Metropolis dynamics of an Ising chain with a three-spin coupling

Each site of an infinite chain has a spin + or −. A configuration's weight has a factor 3 for each triple of consecutive spins whose product is +, 1/2 for each pair of equal neighbours and 2 for each + spin. Each site flips at the rate min(1, new weight/old weight). Bound the generator's gap Δ in equilibrium.

All bounds are rounded outwards (lower ones down, upper ones up). The percentage width comes from the printed bounds, as does the percentage after “at least”, which is rounded down.

Minus the generator is H = Σhᵢ, where hᵢ flips site i (the dot), and is a projector times the sum g of its two rates:
context | + → − | − → + | g
++·++ | 2/27 | 1 | 29/27
++·+− −+·++ | 2/3 | 1 | 5/3
++·−+ +−·++ −+·−− −−·+− | 1 | 2/3 | 5/3
++·−− −−·++ | 1/6 | 1 | 7/6
+−·+− −+·−+ | 1 | 2/27 | 29/27
+−·−+ | 3/8 | 1 | 11/8
+−·−− −−·−+ | 1/24 | 1 | 25/24
−+·+− | 1 | 1/6 | 7/6
−−·−− | 1/216 | 1 | 217/216

Path coupling gives Δ ≥ κ if a one-site difference between two copies always heals faster, by κ, than it spreads. It spreads to a neighbour at the difference of that neighbour's two flip rates. The worst contexts, one for each net rate:
context | healing rate | spreading rates at offsets −2,−1,1,2 | net
++−−·−−+− | 217/216 | 1/3, 25/27, 25/27, 16/27 | −383/216
+++−·+−+− | 29/27 | 5/6, 1/3, 23/24, 5/6 | −407/216
++++·++++ | 29/27 | 16/27, 25/27, 25/27, 16/27 | −53/27
+−+−·+−+− | 29/27 | 1/3, 25/27, 23/24, 5/6 | −427/216
−+−−·−−+− | 217/216 | 16/27, 25/27, 25/27, 16/27 | −439/216
So it fails.

On 2 free sites (in parentheses) between fixed ones, the slowest blocks of H are
++(++,+−,−+,−−)++ (and 1 more with this spectrum): [[4,−2,−2,0], [−27,54,0,−27], [−27,0,54,−27], [0,−18,−18,36]]/27, characteristic polynomial x(x − 2)(81x² − 282x + 136), eigenvalues 0, (47 − √985)/27, 2, (47 + √985)/27
++(++,+−,−+,−−)+− (and 1 more with this spectrum): [[20,−18,−2,0], [−27,54,0,−27], [−27,0,54,−27], [0,−18,−2,20]]/27, eigenvalues 0, 20/27, 2, 74/27
+−(++,+−,−+,−−)−+: [[432,−216,−216,0], [−16,25,0,−9], [−16,0,25,−9], [0,−216,−216,432]]/216, eigenvalues 0, 25/216, 2, 457/216
+−(++,+−,−+,−−)−− (and 1 more with this spectrum): [[432,−216,−216,0], [−144,153,0,−9], [−16,0,17,−1], [0,−216,−216,432]]/216, characteristic polynomial x(x − 2)(5184x² − 14448x + 4369), eigenvalues 0, 0.345, 2, 2.44
−−(++,+−,−+,−−)−−: [[432,−216,−216,0], [−144,145,0,−1], [−144,0,145,−1], [0,−216,−216,432]]/216, eigenvalues 0, 145/216, 2, 577/216

On 3 free sites, the slowest blocks of H are
+−(+++,++−,+−+,+−−,−++,−+−,−−+,−−−)+− (and 1 more with this spectrum): [[504,−144,−144,0,−216,0,0,0], [−216,648,0,−216,0,−216,0,0], [−216,0,513,−216,0,0,−81,0], [0,−16,−16,41,0,0,0,−9], [−144,0,0,0,396,−216,−36,0], [0,−16,0,0,−36,61,0,−9], [0,0,−216,0,−216,0,648,−216], [0,0,0,−216,0,−216,−144,576]]/216, eigenvalues 0, 0.165, 0.932, 1.94, 2.14, …
+−(+++,++−,+−+,+−−,−++,−+−,−−+,−−−)−+: [[648,−216,−216,0,−216,0,0,0], [−144,576,0,−216,0,−216,0,0], [−36,0,198,−81,0,0,−81,0], [0,−144,−216,369,0,0,0,−9], [−144,0,0,0,576,−216,−216,0], [0,−16,0,0,−16,33,0,−1], [0,0,−216,0,−144,0,369,−9], [0,0,0,−216,0,−216,−216,648]]/216, eigenvalues 0, 0.226, 1.24, 1.66, 2.27, …

The transfer matrix on ++, +−, −+, −− is [[6,2,0,0], [0,0,4,3], [2,6,0,0], [0,0,12,1]]/2. From 2x⁴ − 7x³ − 9x² − 16x + 128 = 0 its top eigenvalue is 4.154, with left vector (1, 1.074, 1.154, 0.4410) and right (1, 1.154, 1.074, 1.764). Unrounded, these give P(+++) = 0.170, P(++−) = 0.065, P(+−+) = 0.130, P(+−−) = 0.161, P(−++) = 0.065, P(−+−) = 0.226, P(−−+) = 0.161, P(−−−) = 0.022.

Upper bounds. A test function Σₓe^(ikx)uₓ gives Δ ≤ f/S, its Dirichlet form over its variance, per site. Below, [w] is 1 where the string w occurs and 0 elsewhere. For u = [+−−+] at k = 2π/3, f sums probability × rate × |change|² over one direction of each move that contributes: ++(−→+)−+ 0.0317 × 2/3 × 1; ++(−→+)−−+ 0.00381 × 1 × 1; −+(−→+)−+ 0.110 × 2/27 × 1; −+(−→+)−−+ 0.0132 × 2/3 × 1; +−(−→+)++ 0.0317 × 2/3 × 1; +−(−→+)+− 0.110 × 2/27 × 1; +−(−→+)−−+ 0.00205 × 1 × 1; +−−(−→+)++ 0.00381 × 1 × 1; +−−(−→+)+− 0.0132 × 2/3 × 1; +−−(−→+)−+ 0.00205 × 1 × 1; +−−(−→+)−−+ 0.000247 × 1 × 4; +−−(−→+)−−− 0.0000337 × 1 × 1; −−−(−→+)−−+ 0.0000337 × 1 × 1. S is the Fourier sum of the covariances at all distances, and both come from unrounded values. The best few distinct bounds from each length of string, with k the best multiple of π/2 or π/3 for each u:
u | mean | covariance at distance 0, 1, … | k | S | f | Δ ≤
spin | 0.0522 | 0.997, −0.168, 0.0934 | 2π/3 | 1.49 | 0.697 | 0.468
[++] | 0.235 | 0.180, 0.114, 0.0673 | 0 | 0.7480 | 0.3473 | 0.465
[−−] | 0.183 | 0.149, −0.0114, −0.0307 | 2π/3 | 0.29351 | 0.10916 | 0.372
[+−−] | 0.161 | 0.135, −0.0258, −0.0258 | 2π/3 | 0.286 | 0.126 | 0.441
[−+−] | 0.226 | 0.175, −0.0510, 0.0275 | 2π/3 | 0.2749 | 0.1167 | 0.425
[+−−+] | 0.141 | 0.121, −0.0200, −0.0200, 0.0333 | 2π/3 | 0.256 | 0.0889 | 0.348
Optimizing u on 3, 4, 5, 7, 9 sites (4, 8, 16, 64, 256 parameters, 0.4 s) gives Δ ≤ 0.239, 0.230, 0.226, 0.225, 0.224 at k = 17π/24.

Lower bounds. Let εₘ be the least nonzero level of m consecutive terms with the worst fixed boundary. Terms more than 2 apart commute, so their products are ≥ 0, and ‖h‖ ≤ 5/3. Squaring the block and adding its translates, as Knabe did, then gives Δ ≥ (mεₘ − 2² × 5/3)/(m − 2), which no length below makes positive. More flexibly, a semidefinite program makes Σᵢⱼhᵢhⱼ/(m − |i − j|) − γΣhᵢ/m + Y⊗1 − 1⊗Y ≥ 0 on the block, where Y acts on the excited states of m − 1 terms, within each class of strings that they connect. Over all translates Y cancels and only distant products are missing, so H² ≥ γH and Δ ≥ γ.
m | largest matrix | εₘ ≥ | that boundary | unknowns in Y | γ | seconds
3 | 8 | 0.1652 | +−…+− | 96 | 0.0790 | 0.07
4 | 16 | 0.1726 | +−…−− | 448 | 0.178 | 0.1
5 | 32 | 0.1590 | +−…−+ | 1920 | 0.201 | 2
6 | 64 | 0.1837 | +−…+− | 7936 | 0.213 | 71
7 | 128 | 0.1874 | +−…−− | – | not run | 0.1
8 | 256 | 0.1804 | +−…−+ | – | not run | 0.5

What mattered at m = 5. Each version of that inequality is limited by a worst block state (uncertified), whose products at distance 0, 1, … add up to about the best γ, in units of its energy.
version | % of its energy in the leading contexts | products by distance | γ
Y = 0 | +−·+−: 26.8, −+·−+: 26.8, −+·−−: 6.8, −−·+−: 6.8, the rest: 32.8 | 1.236, −1.122, −0.294, 0.010, 0.003 | none
no products beyond distance 2 | +−·+−: 23, −+·−+: 23, +−·−−: 8, −−·−+: 8, the rest: 38 | 1.233, −0.875, −0.228 | 0.130
full | +−·+−: 20.8, −+·−+: 20.8, −+·−−: 9.8, −−·+−: 9.8, the rest: 38.8 | 1.347, −0.854, −0.319, 0.022, 0.007 | 0.201

So 0.213 ≤ Δ ≤ 0.224, a width of 4.9% of the upper bound. The level ε₈ ≤ 0.1805, with 11, 12, 13, 14, 14, 13, 12, 11% of its energy on successive terms, lies at least 15% below Δ: the ends put it inside the bulk gap.